Hydrogen in a spherical cavity: local-energy bounds

In atomic units, H = −½∇² − 1/r acts in the 3D continuum region r < 15, with ψ = 0 at r = 15. Bound E, the second level with ℓ = 2, from both sides. Levels are counted within that sector.

Bounds, including intermediate ones, are rounded outwards (lower ones down, upper ones up). Gaps and shortfalls come from the printed numbers.

Removing the wall at r = 15 lowers every level, to the Coulomb level n = 2 + 2 = 4, so E ≥ −1²/(2·4²) = −0.03125. A share 0.55 of the kinetic energy holds −1/r above its level n = 3, −(1/18)/0.55. The other 0.45 sees the empty cavity, whose second level exceeds 0.1838, so E ≥ 0.45·0.1838 − (1/18)/0.55 ≥ −0.01831. The tangent 1/r ≤ (21/8)/r² + 2/21 turns the empty cavity's Bessel order 5/2 into 1. That function's second positive zero exceeds 7.015, so E ≥ 7.015²/450 − 2/21 ≥ 0.01411.

Put r = 15x and write the radial function as r² f(x). On 0 < x < 1,
  Hf = [−x f″ − 6f′ − 30f]/(450x).
The boundary condition is f(1) = 0. Any such f with one simple node and a bounded local energy e = Hf/f is the second eigenfunction of H − e, with eigenvalue 0, so E lies between the extremes of e. The node is put at x = 6/11. For e to stay finite, f needs f′(0) = −5f(0) (the cusp), f″(1) = −6f′(1) and f″(6/11) = −11f′(6/11).

The simplest choice is f = 146232 − 731160x + 1403820x² − 1317445x³ + 612535x⁴ − 113982x⁵ = (1 − x)(6 − 11x)(24372 − 52806x + 39671x² − 10362x³). Then e = (12674 − 22401x + 10362x²)/(365580 − 792090x + 595065x² − 155430x³), which is least at x = 0 and greatest at x = 1, so 0.0346 ≤ E ≤ 127/2625.

Degree 7 allows:
  f = (1 − x)(6 − 11x)(1404 − 3042x + 2217x² − 376x³ − 241x⁴ + 88x⁵) = 8424 − 42120x + 80460x² − 73407x³ + 29333x⁴ + 489x⁵ − 4147x⁶ + 968x⁷,
  f′ = −42120 + 160920x − 220221x² + 117332x³ + 2445x⁴ − 24882x⁵ + 6776x⁶,
  f″ = 160920 − 440442x + 351996x² + 9780x³ − 124410x⁴ + 40656x⁵,
  450x·Hf = 137160x − 652032x² + 1146222x³ − 904440x⁴ + 259032x⁵ + 43098x⁶ − 29040x⁷,
  e = (3810 − 7317x + 4123x² − 27x³ − 440x⁴)/(105300 − 228150x + 166275x² − 28200x³ − 18075x⁴ + 6600x⁵).
Expand both polynomials in x^j(1 − x)^(5 − j):
j | numerator | denominator | ratio
0 | 3810 | 105300 | 0.03618
1 | 11733 | 298350 | 0.03933
2 | 12955 | 306675 | 0.04224
3 | 6540 | 154725 | 0.04227
4 | 1657 | 38250 | 0.04332
5 | 149 | 3750 | 0.03973
The denominators are positive, so f has no other zero and e is a weighted mean of the ratios. Rows 0 and 4, rounded outwards, prove 0.03618 ≤ E ≤ 0.04333.

The next level in the sector is Δ ≈ 0.136 higher. Polynomials that share a numerical solution's node, near x = 0.5428, are fitted to flatten e about its energy. Checked exactly, they give:
degree | lower | upper | gap/Δ | seconds
7 | 0.0401 | 0.0412 | 0.0081 | 0.01
9 | 0.040615 | 0.040629 | 1.0e-4 | 0.02
11 | 0.040621962 | 0.040622059 | 7.1e-7 | 0.02

At E ≈ 0.04062 the eigenfunction's series begins 1 − 5x + 9.41x² − 7.95x³ + 1.85x⁴ + 1.80x⁵, and f/8424 begins 1 − 5x + 9.55x² − 8.71x³ + 3.48x⁴ + 0.0580x⁵. The printed f of degree 7 has ⟨r⟩ ≈ 8.417, against 8.432 for the eigenfunction (both uncertified). Its bounds are 0.053 Δ apart, while its mean energy is only 2.7e-5 Δ below E (from unrounded values). With the node held at 6/11, the fit of degree 11 gives only 0.0388 ≤ E ≤ 0.0423, a gap of 0.026 Δ. The comparison bounds fall short of the best upper bound by 0.53 Δ (free atom), 0.43 Δ (shared kinetic energy) and 0.19 Δ (inverse-square tangent).

Local-energy bounds on the same level as the outer wall moves:
outer wall's r | lower | upper
10.5 | 0.17368 | 0.17369
13.5 | 0.06861 | 0.06862
15 | 0.04062 | 0.04063
19.5 | −0.00282 | −0.00281
The level crosses zero between r = 15 and 19.5.